# Decoupling the two spins with squares of Cholesky vectors: 4 electrons in 4 orbitals of thioformamide with its H4–N–C–S dihedral at 30°

Thioformamide (CH₃NS, SMILES NC=S), turned about its N–C bond so that the dihedral H4–N–C–S is 30° (from 0°). Bond lengths in Å: N–C 1.34; C–S 1.63. We keep 4 electrons in 4 localized RHF/def2-SVP orbitals, and freeze the other 28. Filled in the mean field: 1 = σ(N–C), 2 = π(C–S). Empty: 3 = π*(N–C–S), 4 = σ*(N–C). The exchange integrals (pq|pq) listed below are rounded up, to keep the repulsion positive.

H = Σ h_pq E_pq + ½ Σ (pq|rs) (E_pq E_rs − δ_qr E_ps), where E_pq = a†_p↑ a_q↑ + a†_p↓ a_q↓. It is defined by these rounded integrals, in millihartree, with h_pq = h_qp and (pq|rs) = (qp|rs) = (rs|pq). Any others are zero.
h11 = −2417, h22 = −1389, h33 = −1368, h44 = −1150, h12 = −5, h13 = 1, h14 = 34, h23 = 186, h24 = 4, h34 = 6
(11|11) = 815, (11|22) = 300, (11|33) = 455, (11|44) = 714, (22|22) = 413, (22|33) = 372, (22|44) = 316, (33|33) = 463, (33|44) = 472, (44|44) = 691
(12|12) = 6, (13|13) = 19, (14|14) = 163, (23|23) = 95, (24|24) = 8, (34|34) = 33
(11|13) = −1, (11|14) = 50, (11|23) = −109, (11|24) = −2, (11|34) = −1, (22|12) = 1, (22|14) = −45, (22|23) = 23, (33|13) = 1, (33|14) = −57, (33|23) = −74, (33|34) = −1, (44|13) = −1, (44|14) = 20, (44|23) = −113, (44|24) = −2
(12|13) = −9, (12|14) = −1, (12|24) = −6, (12|34) = 12, (13|14) = −1, (13|24) = 9, (13|34) = −16, (14|23) = 27, (23|24) = 1, (23|34) = −1, (24|34) = −14

Proved bounds are rounded outwards, and the gaps between them come from the printed numbers. Means, estimates and other approximate numbers below are rounded one at a time, so a list of them can miss its exact total in the last digit, and one that shows as zero may just be small. The bounds and gains that are used to compare choices come from unrounded coefficients, so a proof with rounded ones can differ from them. Choices that are combined are tuned again together, so their gains do not simply add.

The aim is to bound the lowest energy E of 4 electrons from below. Every level has a state with two electrons of each spin. One spin then has 6 states, against 36 for both together. So the plan is to pay for the repulsion between opposite spins with squares, and to solve what is left for each spin exactly.

## A trial state

H is small enough to diagonalize numerically, so we use the ground state and its energy to choose a short trial state, allowing up to seven configurations and 26 determinants in all. For an upper bound, mix these configurations, where |2↑↓0⟩ means a†_1↑ a†_1↓ a†_2↑ a†_3↓ acting on the vacuum, and so on:
φ1 = |2200⟩
φ2 = |2020⟩
φ3 = |0202⟩
φ4 = |↑↑↓↓⟩ − 2|↑↓↑↓⟩ + |↑↓↓↑⟩ + |↓↑↑↓⟩ − 2|↓↑↓↑⟩ + |↓↓↑↑⟩
φ5 = |2↑↓0⟩ − |2↓↑0⟩
The determinant |2200⟩ has the energy −2·2417 − 2·1389 + 815 + 413 + 4·300 − 2·6 = −5196. By the Slater–Condon rules, the lower triangle of ⟨φi|H + 5196|φj⟩ is
φ1: 0
φ2: 95, 686
φ3: 163, 0, 2470
φ4: 162, 90, 90, 19470
φ5: 0, −194, 0, −72, 744
Take ψ = 200 φ1 − 28 φ2 − 13 φ3 − φ4 − 7 φ5. Then ⟨ψ|H + 5196|ψ⟩ = −1034896 and ⟨ψ|ψ⟩ = 41063, so E ≤ −5196 − 1034896/41063 ≤ −5221.2.

## The repulsion between the spins

For one spin, let δn1 be the occupation of orbital 1 less its value in φ1, let T12 = a†_1 a_2 + a†_2 a_1, and so on, and let X_pq be δn_p for p = q and T_pq for p < q. Then
H = −1828 + H↑ + H↓ + C, with C = Σ (pq|rs) X_pq↑ X_rs↓.
Here H↑ has all the terms that act only on up electrons, along with the mean field of the down electrons in φ1, and likewise H↓. Eliminate δn4, since the δn add up to zero, and factorize C by Cholesky's method, each time taking the largest remaining diagonal element among the T that excite φ1. With the vectors rounded, and their weights lowered to keep the rest positive,
C = 161 L1↑ L1↓ + 89 L2↑ L2↓ + 18 L3↑ L3↓ + 3 L4↑ L4↓ + C′
L1 = T14 + 0.18 δn1 − 0.4 δn2 − 0.47 δn3 − 0.01 T12 − 0.01 T13 + 0.17 T23
L2 = T23 − 0.01 δn1 + 1.63 δn2 + 0.57 δn3 + 0.01 T24 − 0.01 T34
L3 = T13 + 0.02 δn1 + 0.02 δn2 + 0.07 δn3 − 0.47 T12 + 0.03 T14 + 0.01 T23 + 0.47 T24 − 0.84 T34
L4 = T24 − 0.04 δn1 + 0.09 δn2 + 0.22 δn3 − 0.5 T12 + 0.13 T13 − 0.06 T14 + 0.01 T23 − 1.71 T34
Exact elimination shows that the matrix of C′ is positive too, so C′ is a sum of more such terms.

## The plain squares

The square (L↑ + L↓)² shows that L↑ L↓ ≥ −½ L↑² − ½ L↓². Using this for every term cancels the repulsion within each spin too, and leaves each spin the one-electron operator
F = −1826.5 − 688.5 δn1 − 224 δn2 − 19 δn3 + 462.5 δn4 − 3.5 T12 − T13 + 20 T14 + 51 T23 + 2 T24 + 4.5 T34
Its lowest eigenvalue, rounded down and checked in exact arithmetic, gives Onsager's bound, E ≥ −1828 − 2·1838.9 = −5505.8, which is about 284.6 below the upper bound. In φ1, each T_ia from a filled to an empty orbital has ⟨T_ia²⟩ = 1, so these squares have the mean Σ (ia|ia) = 19 + 163 + 95 + 8 = 285.

## Squares that nearly vanish

Let A be the anti-Hermitian partner of L, with a†_i a_a − a†_a a_i in place of each such T_ia, and no other terms. Then L + A annihilates φ1. For any w > 0 and any y,
w |L↑ + y A↑ + L↓/4w|² = ½ L↑ L↓ + w |L↑ + y A↑|² + L↓²/16w,
where |B|² = B†B, and the same square with the spins exchanged pays for the other half. The plain square has w = ¼ and y = 0. With y near 1, a larger w lowers φ1 less, but lowers the state that L excites more. Suppose that L has the weight K, and that the state excited by its first T lies Δ above φ1 in F. If nothing else mattered, the best values would be w = √(Δ² + K²)/4K and y = Δ/√(Δ² + K²), and would raise the bound by K + Δ − √(Δ² + K²).

That estimate takes each vector alone, and ignores all other states and terms. The last column is what each really adds to those above it, with every w and y tuned (computed, not proved).

| vector | K | Δ | estimated w | estimated gain | computed gain |
| --- | --- | --- | --- | --- | --- |
| L1 | 161 | 1151 | 1.8 | 149.8 | 141.1 |
| L2 | 89 | 205 | 0.6 | 70.5 | 69.7 |
| L3 | 18 | 669.5 | 9.3 | 17.8 | 13.7 |
| L4 | 3 | 686.5 | 57.2 | 3.0 | 6.9 |

Treat L1, L2, L3 and L4, and keep the plain squares for the rest. Each spin is then left with the matrix F − Σ K (w |L + y A|² + L²/16w − ½ L²). Rounding can spoil the best w and y, so for a proof we tune them three times, with different safety margins, and keep the best rounded set.
Tuning gives (w, y) = (0.95, 0.97) for L1, (w, y) = (0.36, 1.04) for L2, (w, y) = (0.71, 1.02) for L3 and (w, y) = (2.1, 1.76) for L4. With one spin's occupations written in a row, the diagonal elements of its matrix are then about
1100: −1719, 1010: −1696, 0110: −1260, 1001: −1231, 0101: −1192, 0011: −1224
Its lowest eigenvector has a weight of about 0.83 on the mean field, and its lowest eigenvalue is at least −1723.2. So E ≥ −1828 − 2·1723.2 = −5274.4.

The lower bound is at most 53.2 below the upper bound. Evaluating each nonnegative part in ψ shows where that slack lies.

| part | slack |
| --- | --- |
| the squares for L1 | 6.0 |
| the squares for L2 | 16.5 |
| the squares for L3 | 4.2 |
| the squares for L4 | 7.4 |
| the plain squares for the rest of C | 6.9 |
| each spin's matrix, above its lowest eigenvalue | 12.3 |
| rounding of the total and of the rows above | −0.1 |

## Recentring

Each spin can now move away from the mean field without paying for the repulsion between the two spins' displacements. To make it pay, measure each X from a new centre x. Then
C = Σ (pq|rs) [(X↑ − x)_pq (X↓ − x)_rs + x_pq (X↑ + X↓ − x)_rs].
Treat the first term as before, with the same A, and give each spin its own linear term and half of the constant. The best centres are the means of the X in the lowest state, or mixture of states, that results.

In the present eigenvector, the largest means are about −0.17 for δn2, 0.17 for δn3 and −0.75 for T23. A numerical search leads to the centres −0.07 for δn2, 0.07 for δn3, −0.02 for T23 and −0.01 for T24.
Tuning gives (w, y) = (1.21, 0.96) for L1, (w, y) = (0.47, 0.87) for L2, (w, y) = (1.38, 1.04) for L3 and (w, y) = (0.66, 1.01) for L4. With one spin's occupations written in a row, the diagonal elements of its matrix are then about
1100: −1710, 1010: −1688, 0110: −1333, 1001: −1187, 0101: −1340, 0011: −1397
Its lowest eigenvector has a weight of about 0.97 on the mean field, and its lowest eigenvalue is at least −1710.8. So E ≥ −1828 − 2·1710.8 = −5249.6.

The lower bound is at most 28.4 below the upper bound. Evaluating each nonnegative part in ψ shows where that slack lies.

| part | slack |
| --- | --- |
| the squares for L1 | 3.3 |
| the squares for L2 | 10.5 |
| the squares for L3 | 2.9 |
| the squares for L4 | 0.9 |
| the plain squares for the rest of C | 7.0 |
| each spin's matrix, above its lowest eigenvalue | 3.8 |

## Result

So −5249.6 ≤ E ≤ −5221.2 is proved for this Hamiltonian. The window is 28.4 millihartree wide, against the 25.2 by which the upper bound lies below the mean-field determinant. Diagonalizing in floating point gives E ≈ −5221.8, which isn't part of the proof.

# The same method for one C–N σ bond and one C–S π bond of thioformamide with its H4–N–C–S dihedral at 90°

Thioformamide (CH₃NS, SMILES NC=S), turned about its N–C bond so that the dihedral H4–N–C–S is 90° (from 0°). Bond lengths in Å: N–C 1.34; C–S 1.63. We keep 4 electrons in 4 localized RHF/def2-SVP orbitals, and freeze the other 28. Filled in the mean field: 1 = σ(N–C), 2 = π(C–S). Empty: 3 = π*(C–S), 4 = σ*(N–C). The exchange integrals (pq|pq) listed below are rounded up, to keep the repulsion positive.

H = Σ h_pq E_pq + ½ Σ (pq|rs) (E_pq E_rs − δ_qr E_ps), where E_pq = a†_p↑ a_q↑ + a†_p↓ a_q↓. It is defined by these rounded integrals, in millihartree, with h_pq = h_qp and (pq|rs) = (qp|rs) = (rs|pq). Any others are zero.
h11 = −2436, h22 = −1450, h33 = −1362, h44 = −1175, h14 = 48, h23 = −229, h34 = −1
(11|11) = 811, (11|22) = 327, (11|33) = 418, (11|44) = 716, (22|22) = 406, (22|33) = 401, (22|44) = 339, (33|33) = 457, (33|44) = 435, (44|44) = 695
(12|12) = 10, (13|13) = 20, (14|14) = 164, (23|23) = 117, (24|24) = 11, (34|34) = 28
(11|14) = 46, (11|23) = 122, (11|34) = −1, (22|14) = −51, (22|23) = −2, (33|14) = −75, (33|23) = 64, (33|34) = −1, (44|14) = 24, (44|23) = 125, (44|34) = −1
(12|13) = 13, (12|24) = −9, (12|34) = −15, (13|24) = −13, (13|34) = −21, (14|23) = −34, (24|34) = 16

The aim is to bound the lowest energy E of 4 electrons from below. Every level has a state with two electrons of each spin. One spin then has 6 states, against 36 for both together.

## A trial state

H is small enough to diagonalize numerically, so we use the ground state and its energy to choose a short trial state, allowing up to seven configurations and 26 determinants in all. For an upper bound, mix these configurations, where |2↑↓0⟩ means a†_1↑ a†_1↓ a†_2↑ a†_3↓ acting on the vacuum, and so on:
φ1 = |2200⟩
φ2 = |2020⟩
φ3 = |0202⟩
φ4 = |↑↑↓↓⟩ − 2|↑↓↑↓⟩ + |↑↓↓↑⟩ + |↓↑↑↓⟩ − 2|↓↑↓↑⟩ + |↓↓↑↑⟩
φ5 = |2↑↓0⟩ − |2↓↑0⟩
φ6 = |0022⟩
The determinant |2200⟩ has the energy −2·2436 − 2·1450 + 811 + 406 + 4·327 − 2·10 = −5267. By the Slater–Condon rules, the lower triangle of ⟨φi|H + 5267|φj⟩ is
φ1: 0
φ2: 117, 571
φ3: 164, 0, 2452
φ4: −204, −114, −114, 19302
φ5: 0, 132, 0, −138, 744
φ6: 0, 164, 117, −204, 0, 3029
Take ψ = 100 φ1 − 20 φ2 − 7 φ3 + φ4 + 3 φ5 + φ6. Then ⟨ψ|H + 5267|ψ⟩ = −379943 and ⟨ψ|ψ⟩ = 10480, so E ≤ −5267 − 379943/10480 ≤ −5303.2.

## The repulsion between the spins

For one spin, let δn1 be the occupation of orbital 1 less its value in φ1, let T12 = a†_1 a_2 + a†_2 a_1, and so on, and let X_pq be δn_p for p = q and T_pq for p < q. Then
H = −1871 + H↑ + H↓ + C, with C = Σ (pq|rs) X_pq↑ X_rs↓.
Eliminate δn4, since the δn add up to zero, and factorize C by Cholesky's method, each time taking the largest remaining diagonal element among the T that excite φ1. With the vectors rounded, and their weights lowered to keep the rest positive,
C = 163 L1↑ L1↓ + 109 L2↑ L2↓ + 19 L3↑ L3↓ + 2 L4↑ L4↓ + C′
L1 = T14 + 0.13 δn1 − 0.46 δn2 − 0.6 δn3 − 0.21 T23
L2 = T23 + 0.01 δn1 − 1.3 δn2 − 0.74 δn3
L3 = T13 + 0.65 T12 − 0.65 T24 − 1.05 T34
L4 = T24 − 0.33 T12 − 0.22 T13 + 1.02 T34
Exact elimination shows that the matrix of C′ is positive too, so C′ is a sum of more such terms.

## The plain squares

The square (L↑ + L↓)² shows that L↑ L↓ ≥ −½ L↑² − ½ L↓². Using this for every term cancels the repulsion within each spin too, and leaves each spin the one-electron operator
F = −1854 − 662.5 δn1 − 256 δn2 − 35 δn3 + 486 δn4 + 18 T14 − 34.5 T23 − 2 T34
Its lowest eigenvalue, rounded down and checked in exact arithmetic, gives Onsager's bound, E ≥ −1871 − 2·1859.6 = −5590.2, which is about 287.0 below the upper bound. In φ1, each T_ia from a filled to an empty orbital has ⟨T_ia²⟩ = 1, so these squares have the mean Σ (ia|ia) = 20 + 164 + 117 + 11 = 312.

## Squares that nearly vanish

The last column is what each really adds to those above it, with every w and y tuned (computed, not proved).

| vector | K | Δ | estimated w | estimated gain | computed gain |
| --- | --- | --- | --- | --- | --- |
| L1 | 163 | 1148.5 | 1.8 | 151.5 | 146.0 |
| L2 | 109 | 221 | 0.6 | 83.6 | 69.5 |
| L3 | 19 | 627.5 | 8.3 | 18.7 | 18.6 |
| L4 | 2 | 742 | 92.8 | 2.0 | 3.1 |

Treat L1, L2, L3 and L4, and keep the plain squares for the rest.
Tuning gives (w, y) = (0.88, 0.97) for L1, (w, y) = (0.36, 0.87) for L2, (w, y) = (0.69, 1.05) for L3 and (w, y) = (2.3, 1.41) for L4. With one spin's occupations written in a row, the diagonal elements of its matrix are then about
1100: −1735, 1010: −1701, 0110: −1325, 1001: −1184, 0101: −1168, 0011: −1195
Its lowest eigenvector has a weight of about 0.83 on the mean field, and its lowest eigenvalue is at least −1741. So E ≥ −1871 − 2·1741 = −5353.

The lower bound is at most 49.8 below the upper bound.

| part | slack |
| --- | --- |
| the squares for L1 | 7.4 |
| the squares for L2 | 11.1 |
| the squares for L3 | 5.8 |
| the squares for L4 | 1.8 |
| the plain squares for the rest of C | 6.0 |
| each spin's matrix, above its lowest eigenvalue | 17.6 |
| rounding of the total and of the rows above | 0.1 |

## Recentring

Each spin can now move away from the mean field without paying for the repulsion between the two spins' displacements. To make it pay, measure each X from a new centre x.

In the present eigenvector, the largest means are about −0.17 for δn2, 0.17 for δn3 and 0.74 for T23. A numerical search leads to the centres −0.09 for δn2 and 0.09 for δn3.
Tuning gives (w, y) = (1.02, 0.96) for L1, (w, y) = (0.42, 0.84) for L2, (w, y) = (0.94, 1.05) for L3 and (w, y) = (0.92, 1.08) for L4. With one spin's occupations written in a row, the diagonal elements of its matrix are then about
1100: −1730, 1010: −1712, 0110: −1366, 1001: −1170, 0101: −1249, 0011: −1293
Its lowest eigenvector has a weight of about 1.00 on the mean field, and its lowest eigenvalue is at least −1730.8. So E ≥ −1871 − 2·1730.8 = −5332.6.

The lower bound is at most 29.4 below the upper bound.

| part | slack |
| --- | --- |
| the squares for L1 | 5.7 |
| the squares for L2 | 7.1 |
| the squares for L3 | 5.1 |
| the squares for L4 | 0.4 |
| the plain squares for the rest of C | 6.1 |
| each spin's matrix, above its lowest eigenvalue | 4.9 |
| rounding of the total and of the rows above | 0.1 |

## Result

So −5332.6 ≤ E ≤ −5303.2 is proved for this Hamiltonian. The window is 29.4 millihartree wide, against the 36.2 by which the upper bound lies below the mean-field determinant. Diagonalizing in floating point gives E ≈ −5303.7, which isn't part of the proof.

# The same method for one C–S π bond and four lone pairs of the cation [NH3+]C(=S)Cl

The cation CH₃ClNS⁺ (SMILES [NH3+]C(=S)Cl). Its heavy atoms lie in the xy plane. Bond lengths in Å: C–S 1.60. We keep 10 electrons in 6 localized RHF/6-31G orbitals, and freeze the other 38. Filled in the mean field: 1 = s(Cl), 2 = p(Cl), 3 = pz(Cl), 4 = πz(C–S), 5 = p(S). Empty: 6 = πz*(C–S). The exchange integrals (pq|pq) listed below are rounded up, to keep the repulsion positive.

H = Σ h_pq E_pq + ½ Σ (pq|rs) (E_pq E_rs − δ_qr E_ps), where E_pq = a†_p↑ a_q↑ + a†_p↓ a_q↓. It is defined by these rounded integrals, in units of 5 millihartree, with h_pq = h_qp and (pq|rs) = (qp|rs) = (rs|pq). Any others are zero.
h11 = −875, h22 = −774, h33 = −767, h44 = −612, h55 = −567, h66 = −579, h12 = −7, h15 = 3, h25 = −2, h34 = −20, h36 = 34, h46 = −40
(11|11) = 123, (11|22) = 105, (11|33) = 103, (11|44) = 40, (11|55) = 33, (11|66) = 45, (22|22) = 106, (22|33) = 93, (22|44) = 44, (22|55) = 36, (22|66) = 48, (33|33) = 102, (33|44) = 45, (33|55) = 37, (33|66) = 50, (44|44) = 83, (44|55) = 72, (44|66) = 82, (55|55) = 93, (55|66) = 69, (66|66) = 85
(12|12) = 22, (13|13) = 21, (14|14) = 1, (15|15) = 1, (16|16) = 2, (23|23) = 6, (25|25) = 1, (26|26) = 1, (34|34) = 2, (35|35) = 1, (36|36) = 6, (45|45) = 4, (46|46) = 26, (56|56) = 3
(11|15) = 2, (11|25) = −1, (11|34) = 1, (11|36) = −15, (11|46) = 9, (22|12) = 1, (22|25) = −1, (22|34) = 2, (22|36) = −11, (22|46) = 10, (33|34) = 2, (33|36) = −13, (33|46) = 10, (44|12) = 1, (44|15) = −1, (44|34) = 1, (44|36) = 8, (44|46) = 5, (55|12) = 2, (55|15) = −1, (55|34) = −3, (55|36) = 7, (55|46) = −13, (66|15) = −1, (66|34) = 2, (66|36) = 8, (66|46) = 9
(12|15) = −1, (12|46) = −1, (13|14) = −1, (13|16) = −6, (23|26) = −1, (25|46) = 1, (34|46) = 6, (35|45) = −1, (45|56) = −2

The aim is to bound the lowest energy E of 10 electrons from below. Every level has a state with five electrons of each spin. One spin then has 6 states, against 36 for both together.

## A trial state

H is small enough to diagonalize numerically, so we use the ground state and its energy to choose a short trial state, allowing up to seven configurations and 26 determinants in all. For an upper bound, mix these configurations, where |22↑↓22⟩ means a†_1↑ a†_1↓ a†_2↑ a†_2↓ a†_3↑ a†_4↓ a†_5↑ a†_5↓ a†_6↑ a†_6↓ acting on the vacuum, and so on:
φ1 = |222220⟩
φ2 = |222022⟩
φ3 = |22↑↓22⟩ − |22↓↑22⟩
φ4 = |220222⟩
φ5 = |222↑2↓⟩ − |222↓2↑⟩
The determinant |222220⟩ has the energy −2·875 − 2·774 − 2·767 − 2·612 − 2·567 + 123 + 106 + 102 + 83 + 93 + 4·105 + 4·103 + 4·40 + 4·33 + 4·93 + 4·44 + 4·36 + 4·45 + 4·37 + 4·72 − 2·22 − 2·21 − 2·1 − 2·1 − 2·6 − 2·1 − 2·2 − 2·1 − 2·4 = −4369. By the Slater–Condon rules, the lower triangle of ⟨φi|H + 4369|φj⟩ is
φ1: 0
φ2: 26, 102
φ3: 0, −24, 230
φ4: 6, 2, −26, 219
φ5: −2, 6, 12, 0, 150
Take ψ = 50 φ1 − 12 φ2 − φ3 − φ4 + φ5. Then ⟨ψ|H + 4369|ψ⟩ = −17461 and ⟨ψ|ψ⟩ = 2649, so E ≤ −4369 − 17461/2649 ≤ −4375.59.

## The repulsion between the spins

For one spin, let δn1 be the occupation of orbital 1 less its value in φ1, let T12 = a†_1 a_2 + a†_2 a_1, and so on, and let X_pq be δn_p for p = q and T_pq for p < q. Then
H = −1723 + H↑ + H↓ + C, with C = Σ (pq|rs) X_pq↑ X_rs↓.
Eliminate δn6, since the δn add up to zero, and factorize C by Cholesky's method, each time taking the largest remaining diagonal element among the T that excite φ1. With the vectors rounded, and their weights lowered to keep the rest positive,
C = 25.8 L1↑ L1↓ + 5.9 L2↑ L2↓ + 2.9 L3↑ L3↓ + 1.9 L4↑ L4↓ + 0.9 L5↑ L5↓ + C′
L1 = T46 + 0.04 δn2 + 0.04 δn3 − 0.15 δn4 − 0.85 δn5 − 0.04 T12 + 0.04 T25 + 0.23 T34
L2 = T36 − 3.83 δn1 − 3.17 δn2 − 3.5 δn3 − 0.17 δn5
L3 = T56 − 0.67 T45
L4 = T16 − 3 T13
L5 = T26 − T23
Exact elimination shows that the matrix of C′ is positive too, so C′ is a sum of more such terms.

## The plain squares

The square (L↑ + L↓)² shows that L↑ L↓ ≥ −½ L↑² − ½ L↓². Using this for every term cancels the repulsion within each spin too, and leaves each spin the one-electron operator
F = −1342 − 152 δn1 − 74 δn2 − 76 δn3 − 102 δn4 − 76.5 δn5 − 52.5 δn6 + 0.5 T12 + 2.5 T15 − 5 T25 − 14.5 T34 − 11 T36 − 4 T46
Its lowest eigenvalue, rounded down and checked in exact arithmetic, gives Onsager's bound, E ≥ −1723 − 2·1346.41 = −4415.82, which is about 40.23 below the upper bound. In φ1, each T_ia from a filled to an empty orbital has ⟨T_ia²⟩ = 1, so these squares have the mean Σ (ia|ia) = 2 + 1 + 6 + 26 + 3 = 38.

## Squares that nearly vanish

The last column is what each really adds to those above it, with every w and y tuned (computed, not proved).

| vector | K | Δ | estimated w | estimated gain | computed gain |
| --- | --- | --- | --- | --- | --- |
| L1 | 25.8 | 49.5 | 0.5 | 19.48 | 9.40 |
| L2 | 5.9 | 23.5 | 1.0 | 5.17 | 11.00 |
| L3 | 2.9 | 24 | 2.1 | 2.73 | 0.62 |
| L4 | 1.9 | 99.5 | 13.1 | 1.88 | 5.62 |
| L5 | 0.9 | 21.5 | 6.0 | 0.88 | 0.67 |

Treat L1, L2, L3, L4 and L5, and keep the plain squares for the rest.
Tuning gives (w, y) = (0.33, 0.61) for L1, (w, y) = (0.27, 1.05) for L2, (w, y) = (0.89, 0.92) for L3, (w, y) = (0.36, 2.17) for L4 and (w, y) = (0.56, 1.39) for L5. With one spin's occupations written in a row, the diagonal elements of its matrix are then about
111110: −1332.5, 111101: −1327.2, 111011: −1307.2, 110111: −1324.5, 101111: −1323.3, 011111: −1249.5
Its lowest eigenvector has a weight of about 0.85 on the mean field, and its lowest eigenvalue is at least −1332.79. So E ≥ −1723 − 2·1332.79 = −4388.58.

The lower bound is at most 12.99 below the upper bound.

| part | slack |
| --- | --- |
| the squares for L1 | 3.14 |
| the squares for L2 | 2.46 |
| the squares for L3 | 0.57 |
| the squares for L4 | 2.40 |
| the squares for L5 | 0.34 |
| the plain squares for the rest of C | 1.15 |
| each spin's matrix, above its lowest eigenvalue | 2.92 |
| rounding of the total and of the rows above | 0.01 |

## Recentring

Each spin can now move away from the mean field without paying for the repulsion between the two spins' displacements. To make it pay, measure each X from a new centre x.

In the present eigenvector, the largest means are about 0.15 for δn6, −0.52 for T36 and 0.47 for T46. A numerical search leads to the centres −0.07 for δn3, −0.09 for δn4, 0.16 for δn6, 0.16 for T34, 0.05 for T36 and −0.02 for T46.
Tuning gives (w, y) = (0.41, 0.8) for L1, (w, y) = (0.33, 0.91) for L2, (w, y) = (0.99, 1.01) for L3, (w, y) = (0.4, 1.05) for L4 and (w, y) = (0.94, 1.02) for L5. With one spin's occupations written in a row, the diagonal elements of its matrix are then about
111110: −1330.0, 111101: −1328.5, 111011: −1318.7, 110111: −1313.1, 101111: −1312.7, 011111: −1232.8
Its lowest eigenvector has a weight of about 0.00 on the mean field, and its lowest eigenvalue is at least −1330.13. So E ≥ −1723 − 2·1330.13 = −4383.26.

The lower bound is at most 7.67 below the upper bound.

| part | slack |
| --- | --- |
| the squares for L1 | 0.85 |
| the squares for L2 | 3.04 |
| the squares for L3 | 0.50 |
| the squares for L4 | 0.58 |
| the squares for L5 | 0.12 |
| the plain squares for the rest of C | 1.31 |
| each spin's matrix, above its lowest eigenvalue | 1.27 |

## Result

So −4383.26 ≤ E ≤ −4375.59 is proved for this Hamiltonian. The window is 7.67 wide (about 38 millihartree), against the 6.59 by which the upper bound lies below the mean-field determinant. Diagonalizing in floating point gives E ≈ −4375.70, which isn't part of the proof.